Lower bounds from smaller clusters, for an exciton on a neutral donor with hole mass 1 and electron mass 10

Four point charges move in continuous three-dimensional space, with H = Σ pᵢ²/2mᵢ + Σᵢ<ⱼ qᵢqⱼ/rᵢⱼ and ħ = 1. Particles 1 to 4 have charges +1, −1, −1, +1 and masses ∞, 10, 10, 1. E is the bottom of the spectrum, with identical particles symmetric in space. Labels such as 12 name groups of particles. Bound E by splitting H.

Bounds are rounded outwards (lower ones down, upper ones up). Gaps, and percentages of them, come from the printed numbers.

If H is split into pieces, E is at least the sum of their ground energies. An attraction −g/r with kinetic energy νk²/2, where the momentum k is conjugate to the separation, has the ground energy −g²/(2ν). An isolated pair has ν = 1/mᵢ + 1/mⱼ:
attracting pairs | g | ν | energy alone
12, 13 | 1 | 0.1 | −5
24, 34 | 1 | 1.1 | −5/11

Drop the repulsions (14, 23) and divide each particle's kinetic energy equally among its attractions. Rounded down, the pairs get ν₁₂ = ν₁₃ = 0.05; ν₂₄ = ν₃₄ = 0.55, so E ≥ −½[2 × 1/0.05 + 2 × 1/0.55] ≥ −21.819. Better, particle 2 gives all to 12; 3 gives all to 13; 4 gives 0.5 to 24 and 0.5 to 34. Then ν₁₂ = ν₁₃ = 0.1; ν₂₄ = ν₃₄ = 0.5, and E ≥ −½[2 × 1/0.1 + 2 × 1/0.5] = −12.000.

Any combination Σcₙpₙ with cⱼ − cᵢ = 1 (and c₁ = 0) is conjugate to the separation of i and j. A semidefinite program picks
k₁₂ = p₂ + 0.001p₃ + 0.133p₄, ν₁₂ = 0.0994
k₁₃ = 0.001p₂ + p₃ + 0.133p₄, ν₁₃ = 0.0994
k₂₄ = −0.031p₂ + 0.005p₃ + 0.969p₄, ν₂₄ = 0.529
k₃₄ = 0.005p₂ − 0.031p₃ + 0.969p₄, ν₃₄ = 0.529
To three decimals, Σνk² is 0.1p₂² + 0.1p₃² + 0.997p₄², and twice the kinetic energy is 0.1p₂² + 0.1p₃² + p₄². Unrounded, the latter minus the former is positive semidefinite. So E ≥ −½[2 × 1/0.0994 + 2 × 1/0.529] ≥ −11.951.

A triple can also keep part of a repulsion. Each takes a positive part of the kinetic form, which fixes its three ν (rounded here, with their shares of the isolated values; the rest of each is spent in triples that lack that pair). Its energy is at least inf (hφ)/φ for its Hamiltonian h and any φ > 0 (Barta). Here log φ is a polynomial of 255 terms in compactified distances, and Bernstein expansions verify the infimum. With optimized shares:
123: potential −0.87/r₁₂ − 0.87/r₁₃ + 0.95/r₂₃, with ν₁₂ = 0.08469 (85%), ν₁₃ = 0.08469 (85%), ν₂₃ = 0.16427 (82%). Its pair 12 alone would have −4.469, and the triple is above −4.5187.
124 (and likewise 134): potential −0.13/r₁₂ − 0.73/r₂₄ + 0.5/r₁₄, with ν₁₂ = 0.01517 (15%), ν₂₄ = 0.40769 (37%), ν₁₄ = 0.30241 (30%). Its pair 24 alone would have −0.6536, and the triple is above −0.7044.
234: potential −0.27/r₂₄ − 0.27/r₃₄ + 0.05/r₂₃, with ν₂₄ = 0.3602 (33%), ν₃₄ = 0.3602 (33%), ν₂₃ < 0.0001. Its pair 24 alone would have −0.1012, and the triple is above −0.2765.
So E ≥ −4.5187 − 2 × 0.7044 − 0.2765 ≥ −6.204.

Alternatively, keep all six forces. At each distance R of its nuclei, a hydrogen molecule's electrons lie above the clamped curve W(R), which includes 1/R and is bounded below separately. Let −ε(s) be the resulting lower bound on the nuclear motion sk²/2 + W, so that ε(0) = 1.1746. Let 2 and 3 play the molecule's electrons, with an inverse mass of at least a = 0.1, and keep only the relative motion of 1 and 4, whose inverse masses, rounded down, add up to ν = 1. Scaling gives s = ν/a ≥ 10, and E ≥ −ε/a = −1.0118/0.1 ≥ −10.118. The value ε = 1.0118 isn't set by the well, but is all that is proved about W beyond R = 170.

From above, 200 correlated Gaussians give E ≤ −5.746, in ball arithmetic. Relative to that energy:
pieces | E ≥ | gap | seconds
pairs, equal shares | −21.819 | 280% | –
pairs, tuned shares | −12.000 | 109% | –
pairs, mixed momenta | −11.951 | 108% | 0.03
triples | −6.204 | 8.0% | 68
one hydrogen molecule | −10.118 | 76% | –
Thus −6.204 ≤ E ≤ −5.746, from the row for triples. Triples close 93% of the gap that pairs leave.

The rest is uncertified. The triples' own trial energies add up to −6.048, so up to about 34% of their gap comes from bounding them, and the rest from the splitting. With the repulsions dropped, the best triples would give about −11.8. In the Gaussian state the repulsion is 0.891 (14) and 3.15 (23), or 65% of the pairs' gap of 6.205. Each triple's mean in that state exceeds its bound. The last column is the loss, relative to |E|, of the best splitting without that triple and its copies.
triple | mean | excess, over all copies | loss without it
123 | −4.4476 | 0.0711 | 71%
124 (×2) | −0.5620 | 0.2848 | 18%
234 | −0.1747 | 0.1018 | 1.5%

The relaxations' optimal ⟨1/r⟩, beside the Gaussian state's:
pairs | coupling | pairs' optimum | triples' optimum | Gaussians
12, 13 | −1 | 10.1 | 5.8 | 6.86
14 | +1 | dropped | 0.53 | 0.891
23 | +1 | dropped | 1.3 | 3.15
24, 34 | −1 | 1.89 | 1.1 | 0.901